3-state Potts chain, with J₁, J₂ and J₃

Each site of an infinite chain has a colour s, which is a, b or c. The energy is the sum over i of w = J₁δ(sᵢ₋₁, sᵢ) + J₂δ(sᵢ₋₂, sᵢ) + J₃δ(sᵢ₋₃, sᵢ). Bound the least energy per site, E₀, over all sequences, for (J₁, J₂, J₃) = (−4, 4, 1), (−2, 5, −3) and (2, −3, −2).

The colours are equivalent, so after each step they are renamed in order of first appearance in the state. A sequence is a walk v → v′ on 5 states, the last three symbols, and w(x) is the cost of appending x. For any function u, u(v′) − u(v) telescopes, so E₀ ≥ min [w + u(v′) − u(v)] over all steps. Any cycle's mean cost is an upper bound, and the best u reaches the minimum mean cycle.

For (−4, 4, 1), no step is cheaper than appending b to aab, so E₀ ≥ −4. Let fₖ(v) = min [w + fₖ₋₁(v′)], with f₀ = 0, be the least cost of k steps from v.

v | w(a) | w(b) | w(c) | f₁ | f₂ | f₃ | f₄
aaa | 1 | 0 | 0 | 0 | −4 | −4 | −8
aab | 5 | −4 | 0 | −4 | −4 | −8 | −8
aba | −3 | 4 | 0 | −3 | −4 | −7 | −8
abb | 1 | 0 | 0 | 0 | −4 | −4 | −8
abc | 1 | 4 | −4 | −4 | −4 | −8 | −8

Cutting the walk into free pieces of k steps gives E₀ ≥ min fₖ/k = −4, −2, −8/3, −2. Karp's algorithm finds the cycle (aabbcc), which gives E₀ ≤ −2, leaving gaps of 33%, 0, 11%, 0. Gaps are relative to the full range of the energy per site, from the minimum to the maximum mean cycle, 6. Take u = min [fₖ + 2k] over k = 0 to 4. Then no excess Δ = w + u(v′) − u(v) + 2 is negative:

v | u | Δ(a) | Δ(b) | Δ(c)
aaa | 0 | 3 | 0 | 0
aab | −2 | 8 | 0 | 2
aba | −1 | 0 | 6 | 1
abb | 0 | 1 | 2 | 0
abc | −2 | 3 | 7 | 0

Δ vanishes along aab → abb → aab, which repeats (aabbcc), so E₀ = J₁/2 = −2. No other cycle ties. Now vary J₂ alone. As E₀ is concave, certificates at the crossings and limits (not shown) prove the whole table.

a ground state | E₀ | range
(a) | J₂ − 3 | J₂ ≤ 1/2
(aaabbb) | (J₂ − 8)/3 | 1/2 ≤ J₂ ≤ 2
(aabbcc) | −2 | J₂ ≥ 2

For (−2, 5, −3), no step is cheaper than appending a to aba, so E₀ ≥ −2 − 3 = −5.

v | w(a) | w(b) | w(c) | f₁ | f₂ | f₃ | f₄
aaa | 0 | 0 | 0 | 0 | −2 | −5 | −7
aab | 2 | −2 | 0 | −2 | −5 | −7 | −10
aba | −5 | 5 | 0 | −5 | −8 | −10 | −13
abb | −3 | 3 | 0 | −3 | −5 | −8 | −10
abc | −3 | 5 | −2 | −3 | −6 | −9 | −12

So E₀ ≥ min fₖ/k = −5, −4, −10/3, −13/4. Karp's algorithm finds the cycle (abc), which gives E₀ ≤ −3, leaving gaps of 25%, 13%, 4.2%, 3.1%. Gaps are relative to the full range, 8. Take u = min [fₖ + 3k] over k = 0 to 4. Then no excess Δ = w + u(v′) − u(v) + 3 is negative:

v | u | Δ(a) | Δ(b) | Δ(c)
aaa | 0 | 3 | 3 | 3
aab | 0 | 3 | 1 | 3
aba | −2 | 0 | 8 | 5
abb | 0 | 0 | 6 | 3
abc | 0 | 0 | 6 | 1

Δ vanishes along abc → abc, which repeats (abc), so E₀ = J₃ = −3. No other cycle ties. Now vary J₃ alone.

a ground state | E₀ | range
(abc) | J₃ | J₃ ≤ −2
(aabb) | (J₃ − 2)/2 | −2 ≤ J₃ ≤ 0
(aabbcc) | −1 | J₃ ≥ 0

For (2, −3, −2), no step is cheaper than appending a to aab, so E₀ ≥ −3 − 2 = −5.

v | w(a) | w(b) | w(c) | f₁ | f₂ | f₃ | f₄
aaa | −3 | 0 | 0 | −3 | −6 | −9 | −12
aab | −5 | 2 | 0 | −5 | −8 | −11 | −14
aba | 0 | −3 | 0 | −3 | −6 | −9 | −12
abb | −2 | −1 | 0 | −2 | −7 | −10 | −13
abc | −2 | −3 | 2 | −3 | −6 | −9 | −12

So E₀ ≥ min fₖ/k = −5, −4, −11/3, −7/2. Karp's algorithm finds the cycle (a), which gives E₀ ≤ −3, leaving gaps of 50%, 25%, 17%, 13%. Gaps are relative to the full range, 4. Take u = min [fₖ + 3k] over k = 0 to 4. Then no excess Δ = w + u(v′) − u(v) + 3 is negative:

v | u | Δ(a) | Δ(b) | Δ(c)
aaa | 0 | 0 | 1 | 1
aab | −2 | 0 | 6 | 5
aba | 0 | 2 | 0 | 3
abb | −1 | 0 | 3 | 2
abc | 0 | 1 | 0 | 4

Δ vanishes along aaa → aaa, which repeats (a), so E₀ = J₁ + J₂ + J₃ = −3. The only other such cycle, (ab), shares no state with it, so there is no residual entropy. Now vary J₂ alone.

a ground state | E₀ | range
(a) | J₂ | J₂ ≤ −2
(abc) | −2 | J₂ ≥ −2